A donor near a hard surface in a strong magnetic field

A unit charge sits at the origin, and the electron is kept to −0.5 < z by a hard wall, with no image forces. In effective atomic units the nonrelativistic electron has H = ½(p + A)² − 5000 − 1/r, with A = 5000(−y, x, 0), so B = 10000, and the lowest Landau level is at 0. In the 3D continuum, enclose E, the lowest level with L_z = −1.

Bounds, including those on constants and percentages, are rounded outwards (lower ones down, upper ones up), as are the least and greatest depths; even an exact value may get a small safety margin. Gaps and percentages come from the printed numbers.

The Landau level n costs 10000n. Let Vₙ(z) be the attraction's element between levels 0 and n. A unit charge at the origin has V₀ = √5000·[(1 − 2ζ²)g + 2ζ]/2, with ζ = √5000·|z| and g = √π exp(ζ²) erfc ζ. That peaks at ½√(5000π) ≤ 62.7, where (Vₙ/V₀)² = 1/8, 3/64 and 25/1024 for n = 1, 2, 3, and falls as 1/|z| − 0.0002/|z|³. On n ≥ 1, a computed matrix norm gives 1/r ≤ 0.73n√B, so the attraction uses at most 0.73/√10000 ≤ 0.0074 of those levels' cost. Completing the square on them puts E between the lowest levels of the 1D wells V₀ and
  W = V₀ + Y/0.9926,  Y = Σ Vₙχₙ over all n ≥ 1.
Freezing z gives χₙ = Vₙ/(10000n), and Schur's test allows the smoothed χₙ = (10000n + ½p_z²)⁻¹Vₙ, taken on the whole line. The table's Y is summed from unrounded Vₙ.
z | axial attraction | V₀ | V₁ | V₂ | frozen Y | smoothed Y
0 | ∞ | 62.7 | 22.2 | 14 | 0.066 | 0.048
0.005 | 200 | 57.9 | 17.8 | 9.7 | 0.039 | 0.033
0.01 | 100 | 50.0 | 12.2 | 5.4 | 0.017 | 0.017
0.02 | 50.0 | 36.8 | 5.45 | 1.6 | 0.0031 | 0.0038
0.04 | 25.0 | 22.5 | 1.43 | 0.20 | 2.1e-4 | 2.6e-4
0.1 | 10.0 | 9.81 | 0.130 | 0.0043 | 1.7e-6 | 1.8e-6
0.4 | 2.50 | 2.50 | 0.00220 | 5.0e-6 | 4.8e-10 | 4.8e-10

The nodes of u″ = −q²u, q² = 2(depth + ε), count the levels below ε. Take ε = −14 with the frozen W's greatest depth in each step, and ε = −7.2 with V₀'s least. Start from u(−0.5) = 0, and carry q and u′/u unrounded.
z | greatest | q | final u′/u | least | q | final u′/u
−0.5 to −0.16 | 6.21 | 3.95i | 4.53 | 1.99 | 3.23i | 4.04
−0.16 to −0.1 | 9.83 | 2.89i | 3.96 | 6.18 | 1.43i | 3.35
−0.1 to −0.06 | 15.9 | 1.95 | 3.28 | 9.79 | 2.28 | 2.77
−0.06 to −0.04 | 22.6 | 4.15 | 2.76 | 15.8 | 4.15 | 2.30
−0.04 to −0.024 | 32.9 | 6.15 | 2.06 | 22.5 | 5.53 | 1.74
−0.024 to −0.013 | 45.6 | 7.95 | 1.33 | 32.8 | 7.16 | 1.16
−0.013 to −0.004 | 59.4 | 9.53 | 0.507 | 45.5 | 8.75 | 0.460
−0.004 to 0.008 | 62.8 | 9.88 | −0.665 | 53.1 | 9.58 | −0.643
0.008 to 0.018 | 53.3 | 8.87 | −1.46 | 38.9 | 7.96 | −1.29
0.018 to 0.03 | 39.1 | 7.09 | −2.10 | 28.1 | 6.47 | −1.82
0.03 to 0.05 | 28.3 | 5.35 | −2.80 | 18.6 | 4.77 | −2.36
0.05 to 0.07 | 18.7 | 3.07 | −3.16 | 13.7 | 3.61 | −2.75
0.07 to 0.12 | 13.8 | 0.632i | −3.73 | 8.2 | 1.41 | −3.31
0.12 to 0.21 | 8.23 | 3.40i | −4.04 | 4.73 | 2.22i | −4.06
Beyond 0.21 the depths 4.76 and 0 add a node if u′/u < −4.30 and −3.79. With 0 and 1 nodes, −14 ≤ E ≤ −7.2.

With fine steps, and χ₁ to χ_N smoothed and used in the trial f(z)(|0⟩ + Σχₙ|n⟩):
N | lower | upper | gap/binding | seconds
0 | −10.5758 | −10.5716 | 0.040% | 0.3
1 | −10.5755 | −10.5739 | 0.015% | 0.3
3 | −10.5755 | −10.5743 | 0.011% | 0.3
10 | −10.57540 | −10.57445 | 0.0090% | 0.3
40 | −10.57540 | −10.57445 | 0.0090% | 0.3
Relative gaps use the electron's binding energy at the best upper bound, 10.57445. The adiabatic approximation, which keeps V₀ alone, has its level between −10.57256 and −10.57168. So the fine steps account for a gap of at most 0.0084%, and that approximation misses between 0.017% and 0.036% of the binding.

The adiabatic state has ⟨V₀⟩ ≈ 16.6, ⟨z⟩ ≈ 0.023 and √⟨z²⟩ ≈ 0.165 (uncertified), and rms distance from the axis √(4/10000) ≈ 0.0200.

Varying the wall's z:
wall's z | lower | upper
1 | −0.180371 | −0.180348
0 | −0.497852 | −0.497772
−0.2 | −5.94230 | −5.94146
−0.5 | −10.57540 | −10.57445
−1 | −10.91135 | −10.91044
−2 | −10.91547 | −10.91456